# A lower bound from local energies: one Cl–F σ bond and two lone pairs of ClF at 1.68 Å

ClF, with its nuclei 1.68 Å apart along z. We keep 6 electrons in 4 atom-centred combinations of RHF/cc-pVDZ orbitals, and freeze the other 20. They are 1 = py(F), 2 = py(Cl), 3 = p(Cl→F), 4 = sp(F→Cl). Only the Coulomb integrals (pp|qq) and the larger exchange integrals (pq|pq) are kept, and the mean field of the others is included in h.

H = Σ h_pq E_pq + ½ Σ (pq|rs) (E_pq E_rs − δ_qr E_ps), where E_pq = a†_p↑ a_q↑ + a†_p↓ a_q↓. It is defined by these rounded integrals, in units of 10 millihartree, with h_pq = h_qp and (pq|rs) = (qp|rs) = (rs|pq). Any others are zero.
h11 = −348, h22 = −238, h33 = −268, h44 = −379, h12 = −7, h34 = −28
(11|11) = 91, (11|22) = 29, (11|33) = 36, (11|44) = 84, (22|22) = 54, (22|33) = 50, (22|44) = 32, (33|33) = 59, (33|44) = 42, (44|44) = 102
(14|14) = 6, (23|23) = 4

Proved bounds are rounded outwards, and the gaps between them come from the printed numbers. Means, estimates and other approximate numbers below are rounded one at a time, so a list of them can miss its exact total in the last digit, and one that shows as zero may just be small. The bounds and gains that are used to compare choices come from unrounded coefficients, so a proof with rounded ones can differ from them. Choices that are combined are tuned again together, so their gains do not simply add.

The aim is to bound the lowest energy E with three up and three down electrons from below, using only a guess at the sizes of the ground state's amplitudes.

## A trial state

For an upper bound use a Gutzwiller state ψ. Start from the determinant with these molecular orbitals, given as unnormalized combinations of orbitals 1 to 4:
two electrons in each of (1, 0, 0, 0), (0, 1, 0, 0) and (0, 0, 13, 20)
Expand it in occupations of the original orbitals, and multiply each term by g_p for every doubly occupied p, with g = (1, 1, 0.75, 0.75).
Let z1 be the number of electrons in orbital 1 minus one, m1 its up electrons minus its down electrons, and so on. Summing exactly over the determinants of ψ gives, after rounding,
⟨z⟩ ≈ (1.00, 1.00, −0.31, 0.31)
⟨z²⟩ ≈ (1.00, 1.00, 0.44, 0.44)
The off-diagonal elements of h contribute −51.507 to its energy and the rest of H −1114.727, both rounded up, so E ≤ −1166.23.

## One square for each pair of determinants

Choose any positive number u_I for each determinant I. If H connects I and J by the element t, take the vector v = u_J |I⟩ ± u_I |J⟩, with the sign of t. The nonnegative operator |t| v v†/(u_I u_J) has that same element, and has |t| u_J/u_I and |t| u_I/u_J on its diagonal. Subtracting one of these for every such pair leaves a diagonal operator, with the values
e_I = H_II − Σ_J |H_IJ| u_J/u_I, summed over J ≠ I.
So E is at least the lowest of these local energies, which is Barta's inequality. The off-diagonal elements of H are the h_pq, for an electron that moves between p and q, and the exchange integrals (pq|pq), for two opposite spins that change places or a pair that moves. Measure the local energies from −1130, the lowest H_II, and write a determinant by what each orbital holds.

Taking every u = 1 gives Gershgorin's bound.

The lowest local energies are those of these determinants, and of any with the same sum:
|↑2↓2⟩: 0 − 28 − 7 = −35
|22↑↓⟩: 8 − 2·28 = −48
|2202⟩: 15 − 2·28 − 4 = −45
So E ≥ −1130 − 48 = −1178. The mean local energy, weighted by u², is about −14.75.
That mean is the energy of u itself when the signs are ignored, so no choice of u can give a bound above it.

## Improving the guess

Raising u for a determinant raises its own local energy and lowers its neighbours'. So u should grow where the local energy is lowest. Take u to be a product of factors g^f, like a Jastrow factor, where each f is a simple function of the occupations. These are the families to try:
- each orbital's charge: z1, z2, z3, z4
- Gutzwiller factors: z1², z2², z3², z4²
- spins across the strong hops: m3 m4
- charges across the strong hops: z3 z4
- both ends of a strong hop charged: z3² z4²
- other pairs of charges: z1 z3, z1 z4, z2 z3, z2 z4
- other coupled spins: m1 m2, m1 m4, m2 m3
A family is promising if it accounts for much of the variation in the local energy. So each round shows the share of its variance, weighted by u², that a least-squares fit gains from the family. But the bound depends only on the lowest local energies, so a family helps only if it tells those determinants from their neighbours. The last column is the lowest local energy with that family added, when all the g are tuned to make it highest (computed, not proved). We take the best by that column, for up to four rounds. After each choice we tune the g with a preference for values near 1, round them, and then adjust them in steps of 0.01 to raise the bound. That preference, as well as the rounding, can leave the bound below the value in the table.

## Round 1

| family | share of the variance | lowest local energy |
| --- | --- | --- |
| each orbital's charge | 62% | −48.0 |
| Gutzwiller factors | 47% | −46.5 |
| spins across the strong hops | 22% | −46.5 |
| charges across the strong hops | 12% | −46.6 |
| both ends of a strong hop charged | 18% | −46.5 |
| other pairs of charges | 49% | −48.0 |
| other coupled spins | 22% | −48.0 |

Take Gutzwiller factors. Tuning, rounding and adjusting the g gives
u = 0.98^(z3²) · 0.99^(z4²)

The lowest local energies are those of these determinants, and of any with the same sum, where the ratios are shown rounded:
|↑2↓2⟩: 0 − 28·0.99 − 7·1.00 ≈ −34.72
|22↑↓⟩: 8 − 56·0.9702 ≈ −46.33
|2202⟩: 15 − 56·1.03072 − 4·1.00000 ≈ −46.72
So E ≥ −1130 − 46.73 = −1176.73. The mean local energy, weighted by u², is about −15.10.

## Round 2

| family | share of the variance | lowest local energy |
| --- | --- | --- |
| each orbital's charge | 37% | −36.4 |
| spins across the strong hops | 3% | −46.5 |
| charges across the strong hops | 9% | −44.7 |
| both ends of a strong hop charged | 3% | −46.5 |
| other pairs of charges | 39% | −37.9 |
| other coupled spins | 18% | −46.5 |

Take each orbital's charge. Tuning, rounding and adjusting the g gives
u = 1.01^(z1²) · 0.98^(z2²) · 0.92^(z3²) · 0.8^(z4²) · 1.65^(z1) · 1.72^(z2) · 0.49^(z3) · 0.73^(z4)

The lowest local energies are those of these determinants, and of any with the same sum, where the ratios are shown rounded:
|22↑↓⟩: 8 − 28·1.0965 − 28·0.4940 ≈ −36.53
|2202⟩: 15 − 56·0.912 − 4·0.081 ≈ −36.40
|2220⟩: 78 − 56·2.0242 − 6·0.1957 ≈ −36.53
So E ≥ −1130 − 36.54 = −1166.54. The mean local energy, weighted by u², is about −33.18.

## Round 3

| family | share of the variance | lowest local energy |
| --- | --- | --- |
| spins across the strong hops | 1% | −36.4 |
| charges across the strong hops | 1% | −36.4 |
| both ends of a strong hop charged | 1% | −36.4 |
| other pairs of charges | 37% | −36.4 |
| other coupled spins | 37% | −36.4 |

None of these beats the previous table's best by more than 2 millihartree, so stop.

## Where the slack is

The bound is about 0.31 below the upper bound. In ψ the squares account for 0.25 of that, and local energies above the lowest for 0.06. A perfect u would give about −1166.41 (computed, not proved), which is the lowest energy if every off-diagonal element of H is made negative. That is E itself, to these digits, so the fermions' signs cost nothing here.

## Result

So −1166.54 ≤ E ≤ −1166.23 is proved for this Hamiltonian. The window is 0.31 wide (about 3.1 millihartree). Diagonalizing in floating point gives E ≈ −1166.41, which isn't part of the proof.

# The same method for 4 electrons in 4 orbitals of the triplet C=C([N])O

The triplet C₂H₃NO (SMILES C=C([N])O, with its heavy atoms numbered from the left). It lies in the xy plane. Bond lengths in Å: C2–N 1.27. We keep 4 electrons in 4 atom-centred combinations of ROHF/6-31G orbitals of the triplet, and freeze the other 26. They are 1 = pz(C2), 2 = pz(N), 3 = p(N), 4 = pz(C1). Only the Coulomb integrals (pp|qq) and the larger exchange integrals (pq|pq) are kept, and the mean field of the others is included in h.

H = Σ h_pq E_pq + ½ Σ (pq|rs) (E_pq E_rs − δ_qr E_ps), where E_pq = a†_p↑ a_q↑ + a†_p↓ a_q↓. It is defined by these rounded integrals, in units of 10 millihartree, with h_pq = h_qp and (pq|rs) = (qp|rs) = (rs|pq). Any others are zero.
h11 = −140, h22 = −169, h33 = −170, h44 = −113, h12 = −18, h14 = −14, h24 = 2
(11|11) = 64, (11|22) = 35, (11|33) = 35, (11|44) = 32, (22|22) = 69, (22|33) = 60, (22|44) = 21, (33|33) = 64, (33|44) = 22, (44|44) = 58
(23|23) = 3

The aim is to bound the lowest energy E with three up and one down electron from below, using only a guess at the sizes of the ground state's amplitudes.

## A trial state

For an upper bound use a Gutzwiller state ψ. Start from the determinant with these molecular orbitals, given as unnormalized combinations of orbitals 1 to 4:
two electrons in (13, 20, 0, 12)
one up electron in each of (0, 0, 1, 0) and (1, −7, 0, 10)
Expand it in occupations of the original orbitals, and multiply each term by g_p for every doubly occupied p, with g = (1, 0.45, 1, 0.4).
Summing exactly over the determinants of ψ gives, after rounding,
⟨z⟩ ≈ (−0.11, 0.14, 0.00, −0.03)
⟨z²⟩ ≈ (0.37, 0.29, 0.00, 0.15)
The off-diagonal elements of h contribute −41.516 to its energy and the rest of H −378.127, both rounded up, so E ≤ −419.64.

## One square for each pair of determinants

The off-diagonal elements of H are the h_pq, for an electron that moves between p and q, and the exchange integrals (pq|pq), for two opposite spins that change places or a pair that moves. Measure the local energies from −390, the lowest H_II, and write a determinant by what each orbital holds.

Taking every u = 1 gives Gershgorin's bound.

The lowest local energies are those of these determinants, and of any with the same sum:
|↓↑↑↑⟩: 0 − 2·18 − 2·14 = −64
|↑↓↑↑⟩: 3 − 2·18 − 2·2 − 3 = −40
|02↑↑⟩: 19 − 2·18 − 14 − 2 = −33
So E ≥ −390 − 64 = −454. The mean local energy, weighted by u², is about −11.06.

## Improving the guess

Take u to be a product of factors g^f, like a Jastrow factor, where each f is a simple function of the occupations. These are the families to try:
- each orbital's charge: z1, z2, z3, z4
- Gutzwiller factors: z1², z2², z3², z4²
- each orbital's spin: m1, m2, m3, m4
- spins across the strong hops: m1 m2, m1 m4
- charges across the strong hops: z1 z2, z1 z4
- both ends of a strong hop charged: z1² z2², z1² z4²
- other pairs of charges: z1 z3, z2 z3, z2 z4, z3 z4
- other coupled spins: m2 m3, m2 m4
The last column is the lowest local energy with that family added, when all the g are tuned to make it highest (computed, not proved).

## Round 1

| family | share of the variance | lowest local energy |
| --- | --- | --- |
| each orbital's charge | 17% | −64.0 |
| Gutzwiller factors | 51% | −40.2 |
| each orbital's spin | 39% | −46.7 |
| spins across the strong hops | 44% | −41.6 |
| charges across the strong hops | 4% | −46.5 |
| both ends of a strong hop charged | 4% | −46.5 |
| other pairs of charges | 57% | −64.0 |
| other coupled spins | 11% | −49.9 |

Take Gutzwiller factors. Tuning, rounding and adjusting the g gives
u = 1.08^(z1²) · 0.65^(z2²) · 0.5^(z4²)

The lowest local energies are those of these determinants, and of any with the same sum, where the ratios are shown rounded:
|↓↑↑↑⟩: 0 − 36·0.702 − 28·0.540 ≈ −40.39
|02↑↑⟩: 19 − 36·1.4245 − 14·0.4630 − 2·0.7692 ≈ −40.30
|↑2↑0⟩: 33 − 14·2.160 − 18·1.662 − 4·3.077 ≈ −39.46
So E ≥ −390 − 40.4 = −430.4. The mean local energy, weighted by u², is about −13.00.

## Round 2

| family | share of the variance | lowest local energy |
| --- | --- | --- |
| each orbital's charge | 21% | −36.8 |
| each orbital's spin | 19% | −34.7 |
| spins across the strong hops | 19% | −34.8 |
| charges across the strong hops | 9% | −40.2 |
| both ends of a strong hop charged | 9% | −40.2 |
| other pairs of charges | 9% | −40.2 |
| other coupled spins | 8% | −36.4 |

Take each orbital's spin. Tuning, rounding and adjusting the g gives
u = 0.99^(z1²) · 0.8^(z2²) · 0.7^(z4²) · 0.66^(m1) · 0.82^(m2) · 1.68^(m3) · 1.08^(m4)

The lowest local energies are those of these determinants, and of any with the same sum, where the ratios are shown rounded:
|↓↑↑↑⟩: 0 − 36·0.6375 − 28·0.4235 ≈ −34.81
|↑↓↑↑⟩: 3 − 36·0.984 − 4·0.425 − 3·0.238 ≈ −34.84
|02↑↑⟩: 19 − 18·1.569 − 18·1.016 − 14·0.432 − 2·0.664 ≈ −34.91
So E ≥ −390 − 34.91 = −424.91. The mean local energy, weighted by u², is about −25.04.

## Round 3

| family | share of the variance | lowest local energy |
| --- | --- | --- |
| each orbital's charge | 29% | −31.7 |
| spins across the strong hops | 11% | −34.7 |
| charges across the strong hops | 11% | −34.7 |
| both ends of a strong hop charged | 11% | −34.7 |
| other pairs of charges | 11% | −34.7 |
| other coupled spins | 11% | −34.7 |

Take each orbital's charge. Tuning, rounding and adjusting the g gives
u = 0.91^(z1²) · 0.75^(z2²) · 0.73^(z4²) · 0.69^(m1) · 0.87^(m2) · 1.57^(m3) · 1.07^(m4) · 0.77^(z1) · 0.98^(z2) · 1.7^(z3) · 0.78^(z4)

The lowest local energies are those of these determinants, and of any with the same sum, where the ratios are shown rounded:
|↓↑↑↑⟩: 0 − 18·0.689 − 18·0.425 − 14·0.434 − 14·0.423 ≈ −32.05
|02↑↑⟩: 19 − 18·1.4516 − 18·0.9130 − 14·0.5107 − 2·0.6299 ≈ −31.97
|0↑↑2⟩: 26 − 14·2.304 − 14·0.958 − 18·0.514 − 2·1.588 ≈ −32.10
So E ≥ −390 − 32.1 = −422.1. The mean local energy, weighted by u², is about −23.32.

## Round 4

| family | share of the variance | lowest local energy |
| --- | --- | --- |
| spins across the strong hops | 16% | −31.2 |
| charges across the strong hops | 16% | −31.2 |
| both ends of a strong hop charged | 16% | −31.2 |
| other pairs of charges | 16% | −31.2 |
| other coupled spins | 16% | −31.2 |

Take spins across the strong hops. Tuning, rounding and adjusting the g gives
u = 0.98^(z1²) · 0.84^(z2²) · 0.56^(z4²) · 0.68^(m1) · 1.03^(m2) · 1.67^(m3) · 0.87^(m4) · 0.87^(z1) · 1.11^(z2) · 1.16^(z3) · 0.89^(z4) · 0.82^(m1 m2) · 1.19^(m1 m4)

The lowest local energies are those of these determinants, and of any with the same sum, where the ratios are shown rounded:
|↓↑↑↑⟩: 0 − 18·0.67661 − 18·0.41566 − 14·0.42819 − 14·0.40916 ≈ −31.38
|02↑↑⟩: 19 − 18·1.478 − 18·0.912 − 14·0.437 − 2·0.633 ≈ −31.40
|20↑↑⟩: 47 − 18·2.406 − 18·1.485 − 14·0.457 − 2·0.984 ≈ −31.40
So E ≥ −390 − 31.41 = −421.41. The mean local energy, weighted by u², is about −26.28.

## Where the slack is

The bound is about 1.77 below the upper bound. In ψ the squares account for 1.63 of that, and local energies above the lowest for 0.14. A perfect u would give about −421.18 (computed, not proved), which is the lowest energy if every off-diagonal element of H is made negative. The rest of the way to E is the price of ignoring the signs, which can't all be favourable around every loop of moves.

## Result

So −421.41 ≤ E ≤ −419.64 is proved for this Hamiltonian. The window is 1.77 wide (about 18 millihartree). Diagonalizing in floating point gives E ≈ −419.72, which isn't part of the proof.

# The same method for one O–H σ bond and one O–O σ bond of hydrogen peroxide

Hydrogen peroxide (H₂O₂, SMILES OO, with its heavy atoms numbered from the left). Bond lengths in Å: O1–O2 1.42; O1–H3 0.96. We keep 4 electrons in 4 atom-centred combinations of RHF/cc-pVDZ orbitals, and freeze the other 14. They are 1 = sp(O1→H3), 2 = s(H3), 3 = sp(O1→O2), 4 = sp(O2→O1). Only the Coulomb integrals (pp|qq) and the larger exchange integrals (pq|pq) are kept, and the mean field of the others is included in h. Off-diagonal elements of h that are smaller than 30 millihartree are dropped.

H = Σ h_pq E_pq + ½ Σ (pq|rs) (E_pq E_rs − δ_qr E_ps), where E_pq = a†_p↑ a_q↑ + a†_p↓ a_q↓. It is defined by these rounded integrals, in units of 10 millihartree, with h_pq = h_qp and (pq|rs) = (qp|rs) = (rs|pq). Any others are zero.
h11 = −280, h22 = −167, h33 = −256, h44 = −195, h12 = −45, h13 = −13, h14 = −11, h24 = −7, h34 = −36
(11|11) = 108, (11|22) = 56, (11|33) = 82, (11|44) = 40, (22|22) = 77, (22|33) = 43, (22|44) = 29, (33|33) = 94, (33|44) = 50, (44|44) = 94
(13|13) = 8

The aim is to bound the lowest energy E with two up and two down electrons from below, using only a guess at the sizes of the ground state's amplitudes.

## A trial state

For an upper bound use a Gutzwiller state ψ. Start from the determinant with these molecular orbitals, given as unnormalized combinations of orbitals 1 to 4:
two electrons in each of (50, 39, 0, 2) and (1, −4, 44, 50)
Expand it in occupations of the original orbitals, and multiply each term by g_p for every doubly occupied p, with g = (1, 0.7, 0.85, 0.65).
Summing exactly over the determinants of ψ gives, after rounding,
⟨z⟩ ≈ (0.34, −0.34, 0.00, −0.01)
⟨z²⟩ ≈ (0.49, 0.49, 0.36, 0.36)
The off-diagonal elements of h contribute −153.34 to its energy and the rest of H −585.72, both rounded up, so E ≤ −739.06.

## One square for each pair of determinants

The off-diagonal elements of H are the h_pq, for an electron that moves between p and q, and the exchange integrals (pq|pq), for two opposite spins that change places or a pair that moves. Measure the local energies from −617, the lowest H_II, and write a determinant by what each orbital holds.

Taking every u = 1 gives Gershgorin's bound.

The lowest local energies are those of these determinants, and of any with the same sum:
|20↑↓⟩: 0 − 2·45 − 2·36 − 13 − 11 − 7 = −193
|↑↓↓↑⟩: 19 − 2·45 − 2·36 − 2·13 − 2·7 − 8 = −191
|2002⟩: 29 − 2·45 − 2·36 − 2·13 − 2·7 − 8 = −181
So E ≥ −617 − 193 = −810. The mean local energy, weighted by u², is about −93.31.

## Improving the guess

Take u to be a product of factors g^f, like a Jastrow factor, where each f is a simple function of the occupations. These are the families to try:
- each orbital's charge: z1, z2, z3, z4
- Gutzwiller factors: z1², z2², z3², z4²
- spins across the strong hops: m1 m2, m3 m4
- charges across the strong hops: z1 z2, z3 z4
- both ends of a strong hop charged: z1² z2², z3² z4²
- other pairs of charges: z1 z3, z1 z4, z2 z3, z2 z4
- other coupled spins: m1 m3, m1 m4, m2 m4
The last column is the lowest local energy with that family added, when all the g are tuned to make it highest (computed, not proved).

## Round 1

| family | share of the variance | lowest local energy |
| --- | --- | --- |
| each orbital's charge | 23% | −191.0 |
| Gutzwiller factors | 18% | −186.2 |
| spins across the strong hops | 37% | −184.7 |
| charges across the strong hops | 24% | −187.6 |
| both ends of a strong hop charged | 1% | −187.3 |
| other pairs of charges | 56% | −178.9 |
| other coupled spins | 9% | −182.0 |

Take other pairs of charges. Tuning, rounding and adjusting the g gives
u = 1.21^(z1 z3) · 1.12^(z1 z4) · 2.3^(z2 z3) · 2.24^(z2 z4)

The lowest local energies are those of these determinants, and of any with the same sum, where the ratios are shown rounded:
|20↑↓⟩: 0 − 90·1.0000 − 36·1.0522 − 36·0.9504 − 7·0.8929 − 13·0.4348 − 11·0.4464 ≈ −178.91
|↑↓↓↑⟩: 19 − 170·1.0000 − 26·0.8264 − 14·0.4464 ≈ −178.74
|↑02↓⟩: 20 − 45·1.90083 − 20·2.30000 − 36·1.02679 − 11·2.42000 − 11·0.32942 ≈ −178.75
So E ≥ −617 − 178.91 = −795.91. The mean local energy, weighted by u², is about −104.23.

## Round 2

| family | share of the variance | lowest local energy |
| --- | --- | --- |
| each orbital's charge | 29% | −174.4 |
| Gutzwiller factors | 4% | −161.2 |
| spins across the strong hops | 34% | −158.2 |
| charges across the strong hops | 4% | −161.2 |
| both ends of a strong hop charged | 3% | −164.6 |
| other coupled spins | 17% | −172.5 |

Take spins across the strong hops. Tuning, rounding and adjusting the g gives
u = 1.36^(z1 z3) · 1.38^(z1 z4) · 1.79^(z2 z3) · 1.65^(z2 z4) · 1.04^(m1 m2) · 0.78^(m3 m4)

The lowest local energies are those of these determinants, and of any with the same sum, where the ratios are shown rounded:
|↑↓↓↑⟩: 19 − 90·1.0400 − 72·0.7800 − 26·0.5965 − 14·0.4916 − 8·0.6580 ≈ −158.42
|2002⟩: 29 − 72·1.1647 − 90·0.8735 − 26·0.5506 − 14·0.6680 − 8·0.1639 ≈ −158.45
|↑↓20⟩: 50 − 72·1.2821 − 45·1.1448 − 45·0.9448 − 13·0.7536 − 11·0.7647 − 7·0.5810 ≈ −158.62
So E ≥ −617 − 158.62 = −775.62. The mean local energy, weighted by u², is about −114.96.

## Round 3

| family | share of the variance | lowest local energy |
| --- | --- | --- |
| each orbital's charge | 52% | −138.8 |
| Gutzwiller factors | 0% | −151.7 |
| charges across the strong hops | 0% | −151.7 |
| both ends of a strong hop charged | 0% | −150.6 |
| other coupled spins | 0% | −151.7 |

Take each orbital's charge. Tuning, rounding and adjusting the g gives
u = 1.35^(z1 z3) · 1.23^(z1 z4) · 2.02^(z2 z3) · 1.6^(z2 z4) · 0.83^(m1 m2) · 0.76^(m3 m4) · 1.14^(z1) · 0.74^(z2) · 1.11^(z3) · 1.07^(z4)

The lowest local energies are those of these determinants, and of any with the same sum, where the ratios are shown rounded:
|↑02↓⟩: 20 − 36·1.2170 − 45·0.9713 − 13·2.7297 − 11·1.8710 − 7·1.6831 − 11·0.3533 ≈ −139.26
|0022⟩: 103 − 26·3.4449 − 22·2.8306 − 8·6.5114 − 14·2.7493 ≈ −139.42
|0220⟩: 114 − 90·1.6136 − 72·1.1027 − 26·0.5580 − 14·0.9311 − 8·0.1709 ≈ −139.53
So E ≥ −617 − 139.53 = −756.53. The mean local energy, weighted by u², is about −128.12.

## Round 4

| family | share of the variance | lowest local energy |
| --- | --- | --- |
| Gutzwiller factors | 10% | −135.1 |
| charges across the strong hops | 10% | −135.1 |
| both ends of a strong hop charged | 12% | −133.0 |
| other coupled spins | 11% | −135.1 |

Take both ends of a strong hop charged. Tuning, rounding and adjusting the g gives
u = 1.36^(z1 z3) · 1.61^(z1 z4) · 1.65^(z2 z3) · 1.72^(z2 z4) · 0.69^(m1 m2) · 0.66^(m3 m4) · 1.14^(z1) · 0.74^(z2) · 1.11^(z3) · 1.06^(z4) · 1.22^(z1² z2²) · 1.16^(z3² z4²)

The lowest local energies are those of these determinants, and of any with the same sum, where the ratios are shown rounded:
|20↑↓⟩: 0 − 90·0.77111 − 36·0.83029 − 36·0.70595 − 13·0.31924 − 11·0.29245 − 7·0.23458 ≈ −133.71
|↑↓↓↑⟩: 19 − 45·1.29683 − 36·0.80171 − 36·0.73111 − 45·0.54643 − 13·0.34390 − 13·0.32604 − 7·0.37926 − 8·0.20739 − 7·0.18484 ≈ −133.45
|2002⟩: 29 − 72·1.2044 − 90·0.6790 − 26·0.3522 − 14·0.3194 − 8·0.1343 ≈ −133.53
So E ≥ −617 − 133.72 = −750.72. The mean local energy, weighted by u², is about −132.05.

## Where the slack is

The bound is about 11.66 below the upper bound. In ψ the squares account for 10.55 of that, and local energies above the lowest for 1.10. Rounding accounts for the remaining 0.01. A perfect u would make all the local energies equal, and give about −749.13 (computed, not proved), which is the lowest energy if every off-diagonal element of H is made negative. The rest of the way to E is the price of ignoring the signs, which can't all be favourable around every loop of moves.

## Result

So −750.72 ≤ E ≤ −739.06 is proved for this Hamiltonian. The window is 11.66 wide (about 117 millihartree). Diagonalizing in floating point gives E ≈ −739.63, which isn't part of the proof.

# The same method for 9 electrons in 6 orbitals of the radical N=C[S] with its H4–N–C–S dihedral at 0°

The radical CH₂NS (SMILES N=C[S]), with its H4–N–C–S dihedral at 0°. Bond lengths in Å: N–C 1.26. We keep 9 electrons in 6 atom-centred combinations of ROHF/6-31G orbitals of the doublet, and freeze the other 22. They are 1 = s(S), 2 = sp(N), 3 = p(N), 4 = p(C), 5 = p(S), 6 = p′(S). Only the Coulomb integrals (pp|qq) and the larger exchange integrals (pq|pq) are kept, and the mean field of the others is included in h. Off-diagonal elements of h that are smaller than 20 millihartree are dropped.

H = Σ h_pq E_pq + ½ Σ (pq|rs) (E_pq E_rs − δ_qr E_ps), where E_pq = a†_p↑ a_q↑ + a†_p↓ a_q↓. It is defined by these rounded integrals, in units of 10 millihartree, with h_pq = h_qp and (pq|rs) = (qp|rs) = (rs|pq). Any others are zero.
h11 = −332, h22 = −311, h33 = −302, h44 = −271, h55 = −292, h66 = −295, h26 = −3, h34 = −16, h45 = −10
(11|11) = 56, (11|22) = 16, (11|33) = 17, (11|44) = 24, (11|55) = 47, (11|66) = 47, (22|22) = 75, (22|33) = 63, (22|44) = 32, (22|55) = 17, (22|66) = 18, (33|33) = 72, (33|44) = 35, (33|55) = 19, (33|66) = 20, (44|44) = 63, (44|55) = 27, (44|66) = 27, (55|55) = 48, (55|66) = 42, (66|66) = 48
(15|15) = 10, (16|16) = 9, (23|23) = 7, (56|56) = 3

The aim is to bound the lowest energy E with five up and four down electrons from below, using only a guess at the sizes of the ground state's amplitudes.

## A trial state

For an upper bound use a Gutzwiller state ψ. Start from the determinant with these molecular orbitals, given as unnormalized combinations of orbitals 1 to 6:
two electrons in each of (1, 0, 0, 0, 0, 0), (0, 25, 0, 0, 0, 2), (0, 0, 50, 28, 1, 0) and (0, 0, −5, 6, 50, 0)
one up electron in (0, −2, 0, 0, 0, 25)
Expand it in occupations of the original orbitals, and multiply each term by g_p for every doubly occupied p, with g = (1, 1, 0.4, 0.9, 0.7, 1).
Summing exactly over the determinants of ψ gives, after rounding,
⟨z⟩ ≈ (1.00, 0.99, 0.11, −0.06, 0.94, 0.01)
⟨z²⟩ ≈ (1.00, 0.99, 0.28, 0.30, 0.94, 0.01)
The off-diagonal elements of h contribute −32.87 to its energy and the rest of H −1608.05, both rounded up, so E ≤ −1640.92.

## One square for each pair of determinants

The off-diagonal elements of H are the h_pq, for an electron that moves between p and q, and the exchange integrals (pq|pq), for two opposite spins that change places or a pair that moves. Measure the local energies from −1618, the lowest H_II, and write a determinant by what each orbital holds.

Taking every u = 1 gives Gershgorin's bound.

The lowest local energies are those of these determinants, and of any with the same sum:
|22↑↓2↑⟩: 0 − 2·16 − 10 − 3 = −45
|22↑↓↑2⟩: 1 − 2·16 − 2·10 = −51
|22202↑⟩: 24 − 2·16 − 2·10 − 3 = −31
So E ≥ −1618 − 51 = −1669. The mean local energy, weighted by u², is about 35.57.

## Improving the guess

Take u to be a product of factors g^f, like a Jastrow factor, where each f is a simple function of the occupations. These are the families to try:
- each orbital's charge: z1, z2, z3, z4, z5, z6
- Gutzwiller factors: z1², z2², z3², z4², z5², z6²
- each orbital's spin: m1, m2, m3, m4, m5, m6
- spins across the strong hops: m3 m4, m4 m5
- charges across the strong hops: z3 z4, z4 z5
- both ends of a strong hop charged: z3² z4², z4² z5²
- other pairs of charges: z1 z5, z1 z6, z2 z3, z2 z4, z4 z6, z5 z6
- other coupled spins: m1 m5, m1 m6, m2 m3, m2 m6, m5 m6
The last column is the lowest local energy with that family added, when all the g are tuned to make it highest (computed, not proved).

## Round 1

| family | share of the variance | lowest local energy |
| --- | --- | --- |
| each orbital's charge | 74% | −51.0 |
| Gutzwiller factors | 46% | −41.1 |
| each orbital's spin | 3% | −45.9 |
| spins across the strong hops | 8% | −38.8 |
| charges across the strong hops | 47% | −44.2 |
| both ends of a strong hop charged | 28% | −44.2 |
| other pairs of charges | 35% | −51.0 |
| other coupled spins | 2% | −51.0 |

Take spins across the strong hops. Tuning, rounding and adjusting the g gives
u = 0.85^(m3 m4) · 0.9^(m4 m5)

The lowest local energies are those of these determinants, and of any with the same sum, where the ratios are shown rounded:
|22↑↓2↑⟩: 0 − 42·0.85 − 3·1.00 ≈ −38.70
|22↑↓↑2⟩: 1 − 52·0.765 ≈ −38.78
|22202↑⟩: 24 − 32·1.1765 − 20·1.1111 − 3·1.0000 ≈ −38.87
So E ≥ −1618 − 38.87 = −1656.87. The mean local energy, weighted by u², is about 33.53.

## Round 2

| family | share of the variance | lowest local energy |
| --- | --- | --- |
| each orbital's charge | 67% | −29.8 |
| Gutzwiller factors | 35% | −33.4 |
| each orbital's spin | 7% | −37.1 |
| charges across the strong hops | 45% | −31.6 |
| both ends of a strong hop charged | 21% | −32.9 |
| other pairs of charges | 31% | −29.8 |
| other coupled spins | 2% | −38.8 |

Take other pairs of charges. Tuning, rounding and adjusting the g gives
u = 0.73^(m3 m4) · 0.79^(m4 m5) · 2.21^(z1 z5) · 1.15^(z1 z6) · 1.31^(z2 z3) · 1.15^(z2 z4) · 0.73^(z5 z6)

The lowest local energies are those of these determinants, and of any with the same sum, where the ratios are shown rounded:
|22↑↓2↑⟩: 0 − 16·0.8316 − 16·0.6408 − 10·0.3799 − 3·0.8395 ≈ −29.88
|22↑↓↑2⟩: 1 − 16·0.657 − 16·0.506 − 10·0.809 − 10·0.411 ≈ −29.81
|22202↑⟩: 24 − 32·1.2026 − 20·0.6587 − 3·0.7370 ≈ −29.87
So E ≥ −1618 − 29.88 = −1647.88. The mean local energy, weighted by u², is about 22.90.

## Round 3

| family | share of the variance | lowest local energy |
| --- | --- | --- |
| each orbital's charge | 53% | −26.5 |
| Gutzwiller factors | 25% | −28.7 |
| each orbital's spin | 6% | −29.2 |
| charges across the strong hops | 43% | −27.3 |
| both ends of a strong hop charged | 16% | −28.1 |
| other coupled spins | 0% | −29.8 |

Take each orbital's charge. Tuning, rounding and adjusting the g gives
u = 0.67^(m3 m4) · 0.78^(m4 m5) · 1.23^(z1 z5) · 0.95^(z1 z6) · 1.15^(z2 z3) · 1.38^(z2 z4) · 1.16^(z4 z6) · 0.67^(z5 z6) · 1.84^(z2) · 0.86^(z3) · 0.55^(z4) · 1.22^(z5) · 0.95^(z6)

The lowest local energies are those of these determinants, and of any with the same sum, where the ratios are shown rounded:
|22↓↑↑2⟩: 1 − 16·0.9649 − 16·0.7647 ≈ −26.67
|22202↑⟩: 24 − 32·1.1454 − 20·0.6485 − 3·0.3400 ≈ −26.64
|2220↑2⟩: 26 − 16·1.70347 − 16·1.03639 − 10·0.87571 ≈ −26.59
So E ≥ −1618 − 26.68 = −1644.68. The mean local energy, weighted by u², is about 15.90.

## Round 4

| family | share of the variance | lowest local energy |
| --- | --- | --- |
| Gutzwiller factors | 7% | −23.6 |
| each orbital's spin | 1% | −25.9 |
| charges across the strong hops | 3% | −25.8 |
| both ends of a strong hop charged | 1% | −25.7 |
| other coupled spins | 0% | −26.5 |

Take Gutzwiller factors. Tuning, rounding and adjusting the g gives
u = 0.56^(m3 m4) · 0.84^(m4 m5) · 1.29^(z1 z5) · 0.82^(z1 z6) · 0.71^(z2 z3) · 1.31^(z2 z4) · 1.13^(z4 z6) · 0.37^(z5 z6) · 1.08^(z1) · 1.86^(z2) · 0.81^(z3) · 0.35^(z4) · 1.35^(z5) · 1.3^(z6) · 1.33^(z2²) · 0.92^(z3²) · 1.24^(z4²) · 0.66^(z5²) · 0.74^(z6²)

The lowest local energies are those of these determinants, and of any with the same sum, where the ratios are shown rounded:
|22↑↓↑2⟩: 1 − 16·0.596 − 16·0.483 − 10·0.479 − 10·0.310 ≈ −24.15
|22↑↑↓2⟩: 1 − 10·1.527 − 10·0.987 ≈ −24.14
|22202↑⟩: 24 − 32·1.2480 − 20·0.3830 − 3·0.1926 ≈ −24.17
So E ≥ −1618 − 24.18 = −1642.18. The mean local energy, weighted by u², is about −6.37.

## Where the slack is

The bound is about 1.26 below the upper bound. In ψ the squares account for 0.66 of that, and local energies above the lowest for 0.59. Rounding accounts for the remaining 0.01. A perfect u would give about −1641.09 (computed, not proved), which is the lowest energy if every off-diagonal element of H is made negative. That is E itself, to these digits, so the fermions' signs cost nothing here.

## Result

So −1642.18 ≤ E ≤ −1640.92 is proved for this Hamiltonian. The window is 1.26 wide (about 13 millihartree). Diagonalizing in floating point gives E ≈ −1641.09, which isn't part of the proof.